Ising model on the close-packed bilayer: how to share the energy among clusters

The infinite close-packed bilayer consists of the integer points (x, y, z) with z = 0 or 1 and x − y ≡ z mod 3, with metric R² = x² + xy + y² + 2z². Each site has a spin σ = ±1, and H = Σ J σᵢσⱼ − Σ h σᵢ, counting each pair once, with couplings labelled by symmetry class.

class | R² | example | pairs per site
1 | 3 | (0,0,0) to (1,1,0), Δz = 0 | 3
1′ | 3 | (0,0,0) to (1,0,1), Δz = ±1 | 3/2

Bound the ground-state energy per site, E₀, for (J₁, J₁′, h) = (4, 4, 15), (3, 3, 16) and (8, 5, 6).

With spatial averages M = ⟨σ⟩ and C = ⟨σᵢσⱼ⟩, the energy per site is E = 3J₁C₁ + (3/2)J₁′C₁′ − hM. If a cluster's energy ε averages to E over its symmetry images, then E₀ ≥ min ε. Equal shares divide each coefficient by the number of such terms in the cluster. Optimized shares, from a linear program, move weight between terms that are congruent under the lattice's symmetries. Consistent marginals also allow differences of congruent products that are not in H, which average to zero too. Every bound is checked exactly on all states. The clusters need not be nested, and a site's letter also stands for its value.

sites | cluster | terms in M, C₁, C₁′ | states up to symmetry
6 | a (0,0,0), b (1,1,0), c (−1,2,0), d (1,0,1), e (−1,1,1), f (0,2,1) | 6, 6, 6 | 13
7 | a (1,−2,0), b (2,−1,0), c (0,0,0), d (3,0,0), e (1,1,0), f (−1,2,0), g (1,0,1) | 7, 9, 3 | 40
8 | a (2,−1,0), b (0,0,0), c (3,0,0), d (1,1,0), e (0,−1,1), f (−2,0,1), g (1,0,1), k (−1,1,1) | 8, 10, 5 | 88
10 | a (2,−1,0), b (0,0,0), c (3,0,0), d (1,1,0), e (−1,2,0), f (2,2,0), g (0,3,0), k (1,0,1), l (2,1,1), m (0,2,1) | 10, 15, 9 | 208
12 | a (2,−1,0), b (0,0,0), c (−2,1,0), d (1,1,0), e (−1,2,0), f (0,3,0), g (0,−1,1), k (1,0,1), l (−1,1,1), m (2,1,1), o (0,2,1), p (−2,3,1) | 12, 18, 12 | 430

The 7-site cluster can be checked by hand. The table below lists its states up to symmetry, with their sums of the terms in M, C₁, C₁′, and their energies.
For (4, 4, 15), equal shares for (M, C₁, C₁′) are (−15/7, 4/3, 2), which gives ε₁ ≥ −87/7. Adding (1/7)g + (41/42)(a + d + f) − (43/42)(b + c + e) − (17/36)(ab + ac + bd + cf + de + ef) + (17/18)(bc + be + ce), which averages to 0, gives ε₁′ ≥ −25/3.
For (3, 3, 16), equal shares are (−16/7, 1, 3/2), which gives ε₂ ≥ −159/14. Adding (15/28)g + (37/56)(a + d + f) − (47/56)(b + c + e) − (3/16)(ab + ac + bd + cf + de + ef) + (3/8)(bc + be + ce), which averages to 0, gives ε₂′ ≥ −8.
For (8, 5, 6), equal shares are (−6/7, 8/3, 5/2), which gives ε₃ ≥ −229/14. Adding −(9/14)g + (6/7)(a + d + f) − (9/14)(b + c + e) − (2/3)(ab + ac + bd + cf + de + ef) + (4/3)(bc + be + ce), which averages to 0, gives ε₃′ ≥ −21/2.

abcdefg | sums of its terms | 21ε₁ | 9ε₁′ | 14ε₂ | 4ε₂′ | 42ε₃ | 2ε₃′
+++++++ | 7, 9, 3 | 63 | 27 | −35 | −10 | 1071 | 51
++++++− | 5, 9, −3 | −99 | −45 | −97 | −32 | 513 | 27
+++++−+ | 5, 5, 3 | 41 | 17 | −27 | −10 | 695 | 35
+++++−− | 3, 5, −3 | −121 | −55 | −89 | −32 | 137 | 11
++++−++ | 5, 1, 1 | −155 | −65 | −125 | −32 | 37 | −1
++++−+− | 3, 1, −1 | −149 | −65 | −103 | −30 | −101 | −5
++++−−+ | 3, 1, 1 | −65 | −44 | −61 | −19 | 109 | −1
++++−−− | 1, 1, −1 | −59 | −44 | −39 | −17 | −29 | −5
+++−+−+ | 3, 1, 3 | 19 | 7 | −19 | −10 | 319 | 19
+++−+−− | 1, 1, −3 | −143 | −65 | −81 | −32 | −239 | −5
+++−−−+ | 1, 1, 1 | 25 | −23 | 3 | −6 | 181 | −1
+++−−−− | −1, 1, −1 | 31 | −23 | 25 | −4 | 43 | −5
++−+−++ | 3, −3, −1 | −261 | −75 | −159 | −32 | −549 | −21
++−+−+− | 1, −3, 1 | −87 | −3 | −53 | −6 | −267 | −5
++−+−−+ | 1, 1, −1 | −59 | −23 | −39 | −6 | −29 | −5
++−+−−− | −1, 1, 1 | 115 | 49 | 67 | 20 | 253 | 11
++−−+++ | 3, −3, 1 | −177 | −75 | −117 | −32 | −339 | −17
++−−++− | 1, −3, −1 | −171 | −75 | −95 | −30 | −477 | −21
++−−+−+ | 1, −3, 1 | −87 | −54 | −53 | −19 | −267 | −17
++−−+−− | −1, −3, −1 | −81 | −54 | −31 | −17 | −405 | −21
++−−−++ | 1, −3, −1 | −171 | −54 | −95 | −19 | −477 | −21
++−−−+− | −1, −3, 1 | 3 | 18 | 11 | 7 | −195 | −5
++−−−−+ | −1, 1, −1 | 31 | −2 | 25 | 7 | 43 | −5
++−−−−− | −3, 1, 1 | 205 | 70 | 131 | 33 | 325 | 11
+−−+−++ | 1, −3, −3 | −255 | −3 | −137 | −10 | −687 | −9
+−−+−+− | −1, −3, 3 | 87 | 141 | 53 | 40 | 15 | 27
+−−+−−+ | −1, 1, −3 | −53 | 49 | −17 | 16 | −167 | 7
+−−+−−− | −3, 1, 3 | 289 | 193 | 173 | 66 | 535 | 43
+−−−+−+ | −1, −3, −1 | −81 | −33 | −31 | −6 | −405 | −21
+−−−+−− | −3, −3, 1 | 93 | 39 | 75 | 20 | −123 | −5
+−−−−−+ | −3, 5, −3 | 149 | 101 | 103 | 42 | 353 | 23
+−−−−−− | −5, 5, 3 | 491 | 245 | 293 | 92 | 1055 | 59
−++−+−+ | 1, −3, 3 | −3 | −3 | −11 | −10 | −57 | 3
−++−+−− | −1, −3, −3 | −165 | −75 | −73 | −32 | −615 | −21
−++−−−+ | −1, −3, 1 | 3 | −33 | 11 | −6 | −195 | −17
−++−−−− | −3, −3, −1 | 9 | −33 | 33 | −4 | −333 | −21
−+−−−−+ | −3, 1, −1 | 121 | 19 | 89 | 20 | 115 | −5
−+−−−−− | −5, 1, 1 | 295 | 91 | 195 | 46 | 397 | 11
−−−−−−+ | −5, 9, −3 | 351 | 153 | 223 | 68 | 873 | 39
−−−−−−− | −7, 9, 3 | 693 | 297 | 413 | 118 | 1575 | 75

For (4, 4, 15), take σ = −1 only where x + y ≡ 0 mod 3 (6-site cell). Its moments (M, C₁, C₁′) are (1/3, −1/3, 1/9), so E₀ ≤ −25/3. The table gives a lowest state of each cluster under equal shares, and its lower bounds. Gaps, in brackets, are relative to the ordering energy (a uniformly random configuration’s energy minus this one’s), 25/3. Consistent marginals gain nothing over optimized shares on these clusters. An entry “same” repeats the bound to its left.

sites | lowest state | equal | optimized
6 | ++−−++ | −11 (32%) | same
7 | ++−+−++ | −87/7 (49%) | −25/3
8 | +−−++−−+ | −54/5 (30%) | −25/3
10 | +++−+++++− | −137/15 (9.6%) | −25/3
12 | +++−−++−−+++ | −11 (32%) | −25/3

So E₀ = −25/3. On 7 sites equal shares pick ++−+−++, which, averaged over the cluster's symmetries, gives ⟨b⟩ = −1/3 but ⟨g⟩ = 1, although these are congruent.

For (3, 3, 16), take σ = −1 only at (0,0,0), (0,2,1), with periods (2,2,0), (−2,4,0) (8-site cell). Its moments are (1/2, 0, 0), so E₀ ≤ −8. Gaps, in brackets, are relative to the ordering energy, 8. Consistent marginals gain nothing over optimized shares on these clusters.

sites | lowest state | equal | optimized
6 | ++−−++ | −59/6 (23%) | same
7 | ++−+−++ | −159/14 (42%) | −8
8 | +++−+++− | −89/10 (11%) | −8
10 | +++−+++++− | −97/10 (21%) | −8
12 | +++−−++−−+++ | −59/6 (23%) | −8

So E₀ = −8.

For (8, 5, 6), take σ = −1 only where x + y ≡ 0 mod 2 (4-site cell). Its moments are (0, −1/3, −1/3), so E₀ ≤ −21/2. Gaps, in brackets, are relative to the ordering energy, 21/2. Consistent marginals gain nothing over optimized shares on these clusters.

sites | lowest state | equal | optimized
6 | ++−−++ | −25/2 (19%) | same
7 | +−−+−++ | −229/14 (56%) | −21/2
8 | +−−++−−+ | −189/10 (80%) | −21/2
10 | +−−+++−+−− | −361/30 (15%) | −21/2
12 | +++−−++−−+++ | −25/2 (19%) | −21/2

So E₀ = −21/2. On 7 sites equal shares pick +−−+−++, which gives ⟨bc⟩ = 1 but ⟨ab⟩ = −1.

The linear programs for the two largest clusters took 0.1 s on 10 sites and 0.2 s on 12 sites.